A trapped electron with 20 nuclei, in a field

An electron spin 1/2 has H = 1000 Sᶻ + Σ A S·I (model values, MHz) with 8 × ³⁵Cl (I = 3/2, A = 50) and 12 × ³⁵Cl (I = 3/2, A = 20). Bound the lowest energy E at M = Sᶻ + Σ Iᶻ = −43/2, −1/2 and 43/2.

Bounds are rounded outwards (lower ones down, upper ones up), and the pieces' minima and the coefficients in Hψ/ψ are rounded down. Gains and percentages come from the printed bounds.

A star of bonds has no sign problem, so by Perron–Frobenius each group's total spin K is maximal in the lowest state, K = (12, 18). Give each a piece A S·K + βSᶻ − μm, with m = Sᶻ + Kᶻ. These sum to H − μM if Σβ = 1000 + μ, and then E ≥ μM + the sum of their minima. Their lower Breit–Rabi levels are −A/4 − μm − ½√(A²(K+½)² + 2Aβm + β²), or AK/2 ± β/2 − μm in the stretched states m = ±(K+½). With μ = 0, β = (723, 277) gives E ≥ −672.956 − 324.190 = −997.146 at every M.

Barta's bound is E ≥ min Hψ/ψ for any ψ > 0, with the off-diagonal elements made negative. View a group as 2K qubits with n up, and take ψ = Π zⁿ. To the diagonal energy, flip-flops add −Σ|A|z(2K − n)/2 with the electron up, and −Σ|A|n/(2z) with it down.

M = −43/2. The basis state Sᶻ = −1/2, Kᶻ = (−3, −18) gives E ≤ −(1000 − 50×3 − 20×18)/2 = −245. With μ = −22 the minima are:
  A = 50, β = 562, at m = −11/2: −12.5 − 121 − ½√(625² − 309100 + 562²) ≥ −448.687
  A = 20, β = 416, at m = −33/2: −5 − 363 − ½√(370² − 274560 + 416²) ≥ −462.070
So E ≥ −448.687 − 462.070 + 473 = −437.757. With z = (0.89, 0.23), Hψ/ψ is at least:
  electron up, Σn = 8: −596.8 + 47.25n₁ + 12.3n₂, least at (0, 8): −498.4
  electron down, Σn = 9: −20 − 53.09n₁ − 53.479n₂, least at (0, 9): −501.311
So E ≥ −501.311 by Barta. Diagonalizing 19 states certifies [−426.651, −426.650], with ⟨Kᶻ⟩ ≈ (−4.96, −16.29).

M = −1/2. The basis state Sᶻ = −1/2, Kᶻ = (12, −12) gives E ≤ −(1000 + 50×12 − 20×12)/2 = −680. With μ = −11 the minima are:
  A = 50, β = 387, at m = 13/2: −12.5 + 71.5 − ½√(625² + 251550 + 387²) ≥ −385.957
  A = 20, β = 602, at m = −17/2: −5 − 93.5 − ½√(370² − 204680 + 602²) ≥ −369.897
So E ≥ −385.957 − 369.897 + 5.5 = −750.354. With z = (2, 1.8), Hψ/ψ is at least:
  electron up, Σn = 29: −1828 + 75n₁ + 28n₂, least at (0, 29): −1016
  electron down, Σn = 30: −20 − 37.5n₁ − 15.556n₂, least at (24, 6): −1013.336
So E ≥ −1016 by Barta. Diagonalizing 50 states certifies [−741.790, −741.789], with ⟨Kᶻ⟩ ≈ (7.15, −7.24).

M = 43/2. The basis state Sᶻ = −1/2, Kᶻ = (12, 10) gives E ≤ −(1000 + 50×12 + 20×10)/2 = −900. With μ = −7.5 the minima are:
  A = 50, β = 258.5, at m = 23/2: −12.5 + 86.25 − ½√(625² + 297275 + 258.5²) ≥ −360.624
  A = 20, β = 734, at m = 19/2: −5 + 71.25 − ½√(370² + 278920 + 734²) ≥ −422.263
So E ≥ −360.624 − 422.263 − 161.25 = −944.137. With z = (7.76, 20.9), Hψ/ψ is at least:
  electron up, Σn = 51: −12160 + 219n₁ + 219n₂, least at (24, 27): −991
  electron down, Σn = 52: −20 − 28.222n₁ − 10.479n₂, least at (24, 28): −990.74
So E ≥ −991 by Barta. Diagonalizing 19 states certifies [−932.95, −932.94], with ⟨Kᶻ⟩ ≈ (11.05, 10.92).

Each bound's distance from the upper end of E's enclosure, relative to that end's gain below the basis state. The last two bounds optimize a log ψ that is quadratic in the n's:
M | gain | pieces | Barta | quadratic, lower | quadratic, upper
−43/2 | 181.65 | 6.1% | 41% | −426.79 (0.077%) | −426.650 (<0.01%)
−1/2 | 61.789 | 14% | 444% | −757.83 (26%) | −741.723 (0.11%)
43/2 | 32.94 | 34% | 176% | −942.51 (29%) | −932.84 (0.30%)